Onsager's bound for Lr⁶⁺

In atomic units and in the continuum, 97 electrons around a fixed charge 103 have H = Σ (pᵢ²/2 − 103/rᵢ) + Σ 1/rᵢⱼ, with 4656 pairs. Bound the lowest energy E.

Final and intermediate bounds are rounded outwards (lower ones down, upper ones up), with their coefficients rounded in the safe direction. Gaps and percentages come from the printed numbers.

1. Bare shells. The repulsion is positive and can be dropped. The levels −10609/(2n²), with 2n² places each, fill as 2, 8, 18, 32, 37, so E ≥ −(10609/2)·(2 + 8/4 + 18/9 + 32/16 + 37/25) ≥ −50290.

2. Screened shells. Let v = δ/(e^(δr) − 1). Lowering the centrifugal 1/r² to v² + δv makes −103v solvable (Eckart), with levels −(103/n − nδ/2)²/2 for all ℓ < n. Once n²δ ≥ 206 a level counts as 0, which is higher. Their filled sum is at least
S = −(103 − δ/2)² − 4(103/2 − δ)² − 9(103/3 − 3δ/2)² − 16(103/4 − 2δ)² − (37/2)(20.6 − 5δ/2)² = −50286.66 + 9991δ/2 − 1633δ²/8.
A cloud with potential Q(1/r − v) turns p²/2 − 103/r into Q/103 of the screened operator plus 1 − Q/103 of the bare one, and each is filled separately.

3. One kernel for everything. The kernel w = 1/r − v has a positive Fourier transform (Mathieu's inequality), and w(0) = δ/2. So the w-energy of 97 unit charges and a central −Q, self-energies included, isn't negative: Σ 1/rᵢⱼ ≥ QΣ w(rᵢ) − (97 + Q²)δ/4. Here and below, the rows show the best Q from a scan of integers, and a few others.
Q = 48: E ≥ (48/103)S − (55/103)·50290 − (97/4 + 2304/4)δ ≥ −50290 + 1727δ − 95.13δ², at least −42460 for δ = 9.1.
Q = 65: E ≥ (65/103)S − (38/103)·50290 − (97/4 + 4225/4)δ ≥ −50290 + 2072δ − 128.9δ², at least −41970 for δ = 8.
Q = 97: E ≥ (97/103)S − (6/103)·50290 − (97/4 + 9409/4)δ ≥ −50290 + 2328δ − 192.3δ², at least −43250 for δ = 6.1.

4. Onsager's inequality. The kernel (1 − e^(−μr))/r < 1/r is positive definite, and completing its square about a potential u(r)/r with u(0) = 0 gives Σ 1/rᵢⱼ ≥ Σ u(rᵢ)/rᵢ − ½∫(u′² + u″²/μ²)dr − 97μ/2. For u = Q(1 − rv) the integral term is Q²(δ + δ³/(5μ²))(15 − π²)/36, and (15 − π²)/36 < 1/7. The best μ/δ is near (4Q²/3395)^(1/3).
Q = 48, μ = 1.4δ: E ≥ (48/103)S − (55/103)·50290 − (2304/7 + 2304/(35·1.4²) + 97·1.4/2)δ ≥ −50290 + 1897δ − 95.13δ², at least −40840 for δ = 10.
Q = 72, μ = 1.8δ: E ≥ (72/103)S − (31/103)·50290 − (5184/7 + 5184/(35·1.8²) + 97·1.8/2)δ ≥ −50290 + 2618δ − 142.7δ², at least −38290 for δ = 9.2.
Q = 97, μ = 2.2δ: E ≥ (97/103)S − (6/103)·50290 − (9409/7 + 9409/(35·2.2²) + 97·2.2/2)δ ≥ −50290 + 3198δ − 192.3δ², at least −37000 for δ = 8.3.
Q = 103, μ = 2.3δ: E ≥ S − (10609/7 + 10609/(35·2.3²) + 97·2.3/2)δ ≥ −50290 + 3311δ − 204.2δ², at least −36870 for δ = 8.1.

5. A trial state. For this bound, take the filling 1s² 2p⁶ 2s² 3d¹⁰ 3s² 3p⁶ 4f¹⁴ 4s² 4p⁶ 4d¹⁰ 5g¹⁸ 5s² 5p⁶ 5d¹⁰ 5f¹, which needn't be the atom's own. Average over determinants and drop exchange. By Newton's theorem each pair repels by at most ⟨1/r⟩ of its later member, so each subshell sees a point charge Z* and can be hydrogenic. Within a nodeless one there is a further factor 1 − C(4n, 2n)/16ⁿ, at most 5/8 for 1s, 0.73 for 2p, 0.78 for 3d, 0.81 for 4f and 0.83 for 5g. Some combination of hydrogenic 4f and 5f is orthogonal to the 4f already chosen, and serves as 5f with energy at most −Z*²/50; likewise for 2s, 3s, 3p, 4s, 4p, 4d, 5s, 5p and 5d.
1s²: Z* = 103 − 5/16 = 102.6875, energy −2·102.6875²/2 ≤ −10544
2p⁶: Z* = 103 − 2 − 2.5·0.73 = 99.175, energy −6·99.175²/8 ≤ −7376
2s²: Z* = 103 − 8 − 0.5 = 94.5, energy −2·94.5²/8 ≤ −2232
3d¹⁰: Z* = 103 − 10 − 4.5·0.78 = 89.49, energy −10·89.49²/18 ≤ −4449
3s²: Z* = 103 − 20 − 0.5 = 82.5, energy −2·82.5²/18 ≤ −756
3p⁶: Z* = 103 − 22 − 2.5 = 78.5, energy −6·78.5²/18 ≤ −2054
4f¹⁴: Z* = 103 − 28 − 6.5·0.81 = 69.735, energy −14·69.735²/32 ≤ −2127
4s²: Z* = 103 − 42 − 0.5 = 60.5, energy −2·60.5²/32 ≤ −228
4p⁶: Z* = 103 − 44 − 2.5 = 56.5, energy −6·56.5²/32 ≤ −598
4d¹⁰: Z* = 103 − 50 − 4.5 = 48.5, energy −10·48.5²/32 ≤ −735
5g¹⁸: Z* = 103 − 60 − 8.5·0.83 = 35.945, energy −18·35.945²/50 ≤ −465
5s²: Z* = 103 − 78 − 0.5 = 24.5, energy −2·24.5²/50 ≤ −24
5p⁶: Z* = 103 − 80 − 2.5 = 20.5, energy −6·20.5²/50 ≤ −50
5d¹⁰: Z* = 103 − 86 − 4.5 = 12.5, energy −10·12.5²/50 ≤ −31
5f¹: Z* = 103 − 96 = 7, energy −7²/50 = −0.98
The sum is −31669.98, and rounding up, E ≤ −31660.

Result: −36870 ≤ E ≤ −31660. Relative to the trial state's total binding, 31660, the gaps are 58.8% (no repulsion), 32.6% (Onsager, one kernel) and 16.5% (Onsager). Screening with Q = 103 closes 72.0% of the first gap.

Uncertified slack: at Q = 103 and δ = 8.1 the true one-particle levels are 1s² −4896, 2s² −942, 2p⁶ −936, 3s² −246, 3p⁶ −241, 3d¹⁰ −230, 4s² −46, 4p⁶ −41, 4d¹⁰ −32, 4f¹⁴ −18, 5s² −0.061, with 35 left near zero. They sum to about −22440, against S ≈ −23216, so step 2 loses 776. A numerical mean field with exchange gives −33549, which is 1889 below the trial bound. That leaves 2545 of the gap 5210 to Onsager's step and that estimate's own error.

Second case. Onsager's bound for Nh¹⁶⁺. 97 electrons around a fixed charge 113 have H = Σ (pᵢ²/2 − 113/rᵢ) + Σ 1/rᵢⱼ, with 4656 pairs.

1. Bare shells. The levels −12769/(2n²), with 2n² places each, fill as 2, 8, 18, 32, 37, so E ≥ −(12769/2)·(2 + 8/4 + 18/9 + 32/16 + 37/25) ≥ −60530.

2. Screened shells. Their filled sum is at least
S = −(113 − δ/2)² − 4(113/2 − δ)² − 9(113/3 − 3δ/2)² − 16(113/4 − 2δ)² − (37/2)(22.6 − 5δ/2)² = −60525.06 + 10961δ/2 − 1633δ²/8.

3. Onsager's inequality. The kernel (1 − e^(−μr))/r < 1/r is positive definite, and completing its square about a potential u(r)/r with u(0) = 0 gives Σ 1/rᵢⱼ ≥ Σ u(rᵢ)/rᵢ − ½∫(u′² + u″²/μ²)dr − 97μ/2. The best μ/δ is near (4Q²/3395)^(1/3).
Q = 48, μ = 1.4δ: E ≥ (48/113)S − (65/113)·60530 − (2304/7 + 2304/(35·1.4²) + 97·1.4/2)δ ≥ −60530 + 1897δ − 86.71δ², at least −50160 for δ = 11.
Q = 72, μ = 1.8δ: E ≥ (72/113)S − (41/113)·60530 − (5184/7 + 5184/(35·1.8²) + 97·1.8/2)δ ≥ −60530 + 2618δ − 130.1δ², at least −47360 for δ = 10.
Q = 97, μ = 2.2δ: E ≥ (97/113)S − (16/113)·60530 − (9409/7 + 9409/(35·2.2²) + 97·2.2/2)δ ≥ −60530 + 3198δ − 175.3δ², at least −45950 for δ = 9.1.
Q = 112, μ = 2.5δ: E ≥ (112/113)S − (1/113)·60530 − (12544/7 + 12544/(35·2.5²) + 97·2.5/2)δ ≥ −60530 + 3461δ − 202.4δ², at least −45740 for δ = 8.5.

4. A trial state.
1s²: Z* = 113 − 5/16 = 112.6875, energy −2·112.6875²/2 ≤ −12698
2p⁶: Z* = 113 − 2 − 2.5·0.73 = 109.175, energy −6·109.175²/8 ≤ −8939
2s²: Z* = 113 − 8 − 0.5 = 104.5, energy −2·104.5²/8 ≤ −2730
3d¹⁰: Z* = 113 − 10 − 4.5·0.78 = 99.49, energy −10·99.49²/18 ≤ −5499
3s²: Z* = 113 − 20 − 0.5 = 92.5, energy −2·92.5²/18 ≤ −950
3p⁶: Z* = 113 − 22 − 2.5 = 88.5, energy −6·88.5²/18 ≤ −2610
4f¹⁴: Z* = 113 − 28 − 6.5·0.81 = 79.735, energy −14·79.735²/32 ≤ −2781
4s²: Z* = 113 − 42 − 0.5 = 70.5, energy −2·70.5²/32 ≤ −310
4p⁶: Z* = 113 − 44 − 2.5 = 66.5, energy −6·66.5²/32 ≤ −829
4d¹⁰: Z* = 113 − 50 − 4.5 = 58.5, energy −10·58.5²/32 ≤ −1069
5g¹⁸: Z* = 113 − 60 − 8.5·0.83 = 45.945, energy −18·45.945²/50 ≤ −759
5s²: Z* = 113 − 78 − 0.5 = 34.5, energy −2·34.5²/50 ≤ −47
5p⁶: Z* = 113 − 80 − 2.5 = 30.5, energy −6·30.5²/50 ≤ −111
5d¹⁰: Z* = 113 − 86 − 4.5 = 22.5, energy −10·22.5²/50 ≤ −101
5f¹: Z* = 113 − 96 = 17, energy −17²/50 ≤ −5.7
The sum is −39438.7, and rounding up, E ≤ −39430.

Result: −45740 ≤ E ≤ −39430. Relative to the trial state's total binding, 39430, the gaps are 53.5% (no repulsion) and 16.0% (Onsager). Screening with Q = 112 closes 70.1% of the first gap.

Uncertified slack: at Q = 112 and δ = 8.5 the true one-particle levels are 1s² −5917, 2s² −1156, 2p⁶ −1150, 3s² −314, 3p⁶ −308, 3d¹⁰ −297, 4s² −66, 4p⁶ −61, 4d¹⁰ −51, 4f¹⁴ −35, 5s² −2.4, 5p⁶ −0.50, 6s² −0.18, 6p⁶ −0.10, 7s² −0.070, 5d¹⁰ −0.056, 7p⁶ −0.047, 8s² −0.037, 6d¹ −0.031. They sum to about −28000, against (112/113)S − (1/113)·60530 ≈ −28971, so step 2 loses 971. A numerical mean field with exchange gives −41735, which is 2305 below the trial bound. That leaves 3034 of the gap 6310 to Onsager's step and that estimate's own error.